Particular solutions in a convex heptagon

The vertices are A(2, 0), B(9, 2), C(8, 5), D(5, 8), E(1, 8), F(0, 4) and G(0, 1), anticlockwise. Enclose the lowest eigenvalues of the continuum −∇² with hard walls.

Bounds are rounded outwards (lower ones down, upper ones up), and the relative error ε is rounded up.

In polar coordinates about a corner, with θ = 0 on the next side and continuous across the polygon, write [ν] = J_ν(0.605r) sin νθ. If ν is a multiple of 180°/angle, this vanishes on both adjacent sides. The sum u of the terms below solves −∇²u = 0.605²u exactly, and is fitted to be small on the walls. Every fit starts from an accurate finite-element estimate of the level.

corner | angle | terms | r, θ at (4, 4) | value there
A | 137.49° | 1.64[1.309] + 3.71[2.618] | 4.472, 47.5° | 1.771
B | 87.51° | −5.68[2.057] | 5.385, 49.8° | −2.664
C | 153.43° | 0.34[1.173] + 2.77[2.346] | 4.123, 59.0° | 0.835
D | 135° | 1.82[4/3] − 1.46[8/3] | 4.123, 76.0° | 1.110
E | 104.04° | 2.48[1.730] + 3.43[3.460] | 5.000, 50.9° | 1.273
F | 165.96° | −0.24[1.085] − 2.84[2.169] + 2.79[3.254] | 4.000, 90.0° | −0.234
G | 116.57° | −1.43[1.544] + 5.1[3.088] | 5.000, 63.4° | −1.091

side | u at its midpoint, corner by corner | proved bound on its size along the side
AB | −0.901 + 0.607 + 0.231 − 1.277 + 1.355 = 0.015 | 0.029
BC | 0.744 + 0.300 − 1.583 − 0.929 + 1.492 = 0.024 | 0.025
CD | 0.959 − 1.020 − 0.327 + 0.927 − 0.528 = 0.011 | 0.024
DE | −0.2508 − 0.1164 + 0.7208 + 1.6788 − 2.0197 = 0.0127 | 0.015
EF | −1.006 + 0.840 + 0.816 − 0.057 − 0.564 = 0.029 | 0.035
FG | −0.158 + 0.289 + 0.155 − 0.592 + 0.340 = 0.034 | 0.039
GA | −0.105 − 0.119 − 0.574 + 1.157 − 0.336 = 0.023 | 0.034

On the disc of radius 3.25 about (4, 4), the angular mean of u is 1.000 J₀(0.605r), whose square integrates to 1.000²π×3.25²(J₀² + J₁²), with J₀ = 0.243 and J₁ = 0.579 at the rim. So ‖u‖ ≥ 3.61. Then ε = (wall maximum)√area/‖u‖ ≤ 0.039√53/3.61 ≤ 0.079, and Moler–Payne puts a level between 0.605²/(1 ± ε), in [0.339, 0.398]. It is λ₁, since finite elements prove λ₂ ≥ 0.865. Longer sums, with the wavenumber refitted, give:

terms | relative error ε | lower | upper | time
16 | 0.079 | 0.338 | 0.397 | 0.2 s
24 | 0.0051 | 0.3676 | 0.3715 | 0.3 s
32 | 0.00041 | 0.36943 | 0.36975 | 0.4 s
40 | 3.5×10⁻⁵ | 0.369577 | 0.369604 | 0.4 s
48 | 5.3×10⁻⁶ | 0.3695885 | 0.3695925 | 0.5 s

With one corner left out and all 32 terms placed at the others, ε is 0.023 without D (ν = 4/3), 0.021 without C (ν = 1.173), 0.017 without F (ν = 1.085), 0.016 without A (ν = 1.309), 0.0071 without G (ν = 1.544), 0.0041 without E (ν = 1.730) and 0.00071 without B (ν = 2.057).

Higher levels are enclosed in the same way, and numbered by finite-element bounds on their neighbours.

level | the one before ≤ | the next ≥ | ε, 48 terms | enclosure
2 | 0.370 | 0.935 | 1.2×10⁻⁵ | 0.872733 to 0.872755
3 | 0.873 | 1.55 | 1.3×10⁻⁵ | 0.944719 to 0.944745
4 | 0.945 | 1.63 | 0.00013 | 1.58135 to 1.58177